The magnetization curve of a spin-½ Heisenberg strip with four sites, one square and one pendant spin per cell

Each cell n ∈ ℤ has spins aₙ, bₙ, cₙ and dₙ of length ½ (ħ = 1), and

H = H₀ − h Sᶻ_total, with H₀ = Σₙ [aₙ·bₙ + aₙ·cₙ + cₙ·dₙ + cₙ·cₙ₊₁ + dₙ·aₙ₊₁].

Bound M, the ground state's Sᶻ per cell, for h ≥ 0.

Bounds on energies, M and h are rounded outwards (lower ones down, upper ones up). Widths come from the printed bounds.

Let e(h) be the ground-state energy per cell. At h = 2.1, the translates of

K = a₂·b₂ + a₂·c₂ + c₁·d₁ + c₁·c₂ + d₁·a₂ − 2.1 aᶻ₂ − 2.1 bᶻ₂ − cᶻ₁ − 1.1 cᶻ₂ − 2.1 dᶻ₁

add up to H. The lowest sectors of K begin at −1.394 for total Sᶻ = −½ (10 states), −3.277 for ½ (10), −3.6604 for 3/2 (5) and −2.95 for 5/2 (1). So e(2.1) ≥ −3.661.

Below, L ≤ e comes in the same way from clusters of up to ten spins, with the best added operator that cancels between translates. These are separate certificates, which are not printed, and L(2.1) = −3.42 improves on the bound from K. A matrix-product state with ⟨H₀⟩ ≤ ε and magnetization m (both rounded safely) gives e ≤ U = ε − hm, rounded up. Reversing all spins shows that M ≥ 0 for h > 0. A ground state at h is a trial state at h′, so (h′ − h)M ≤ U(h) − L(h′), and the best h′ on each side gives the last column. A cluster certificate proves M = 2 for h > 3.333.

h | ε | m | U | L | proved M
0 | −1.9167 | 0 | −1.9167 | −1.955 | within ±0.23
0.3 | −1.8622 | 0.2642 | −1.9414 | −1.983 | 0 to 0.58
0.6 | −1.7604 | 0.5031 | −2.0622 | −2.119 | 0.26 to 0.71
0.9 | −1.6734 | 0.6199 | −2.2313 | −2.28701 | 0.41 to 0.84
1.2 | −1.5254 | 0.7594 | −2.4366 | −2.488 | 0.52 to 0.99
1.5 | −1.1955 | 1 | −2.6955 | −2.731 | 0.69 to 1.16
1.8 | −0.9692 | 1.1302 | −3.0035 | −3.041 | 0.90 to 1.39
2.1 | −0.4858 | 1.3791 | −3.3819 | −3.42 | 1.13 to 1.65
2.4 | −0.1312 | 1.5377 | −3.8216 | −3.877 | 1.33 to 1.72
2.7 | 0.1371 | 1.6431 | −4.2992 | −4.371 | 1.46 to 1.78
3 | 0.4269 | 1.7447 | −4.8072 | −4.866 | 1.55 to 1.85
3.3 | 0.9702 | 1.9157 | −5.3516 | −5.3613 | 1.63 to 1.995
3.6 | 1.25 | 2 | −5.95 | −5.95 | 2

The trial magnetization rises at every step of this grid until it saturates.

At h = 1.8, the rows 1.5 and 2.1 give (−2.731 + 3.0035)/0.3 ≤ M ≤ (−3.0035 + 3.42)/0.3. That interval depends on the cluster (a run of sites in the order a₁, b₁, c₁, d₁, a₂, …) as follows.

best of up to three clusters of each length, by the sum of both L | L(1.5) | L(2.1) | M(1.8) | width, as a part of saturation | time
c₁…c₂ | −2.898 | −3.661 | 0.35 to 2 | 83% | 0.08 s
c₁…d₂ | −2.858 | −3.623 | 0.48 to 2 | 76% | 0.2 s
c₁…a₃ | −2.848 | −3.568 | 0.51 to 1.89 | 69% | 0.3 s
a₁…d₂ | −2.841 | −3.567 | 0.54 to 1.88 | 67% | 0.5 s
c₁…c₃ | −2.742 | −3.432 | 0.87 to 1.43 | 28% | 2 s
first table (up to 10 spins) | −2.731 | −3.42 | 0.90 to 1.39 | 25% | 8 s

The rounded table can't prove an exactly flat plateau, but it limits how wide one can be. A state of magnetization M has ⟨H₀⟩ ≥ L + hM for every row of the first table. To be a ground state it must lie at or below every trial energy, which is possible only between the fields listed here for chosen values of M.

M | ⟨H₀⟩ ≥ | lowest h | highest h
0 | −1.955 | 0 | (−1.8622 + 1.955)/0.2642 ≤ 0.36
1 | −1.231 | (−1.231 + 1.5254)/(1 − 0.7594) ≥ 1.22 | (−0.4858 + 1.231)/(1.3791 − 1) ≤ 1.97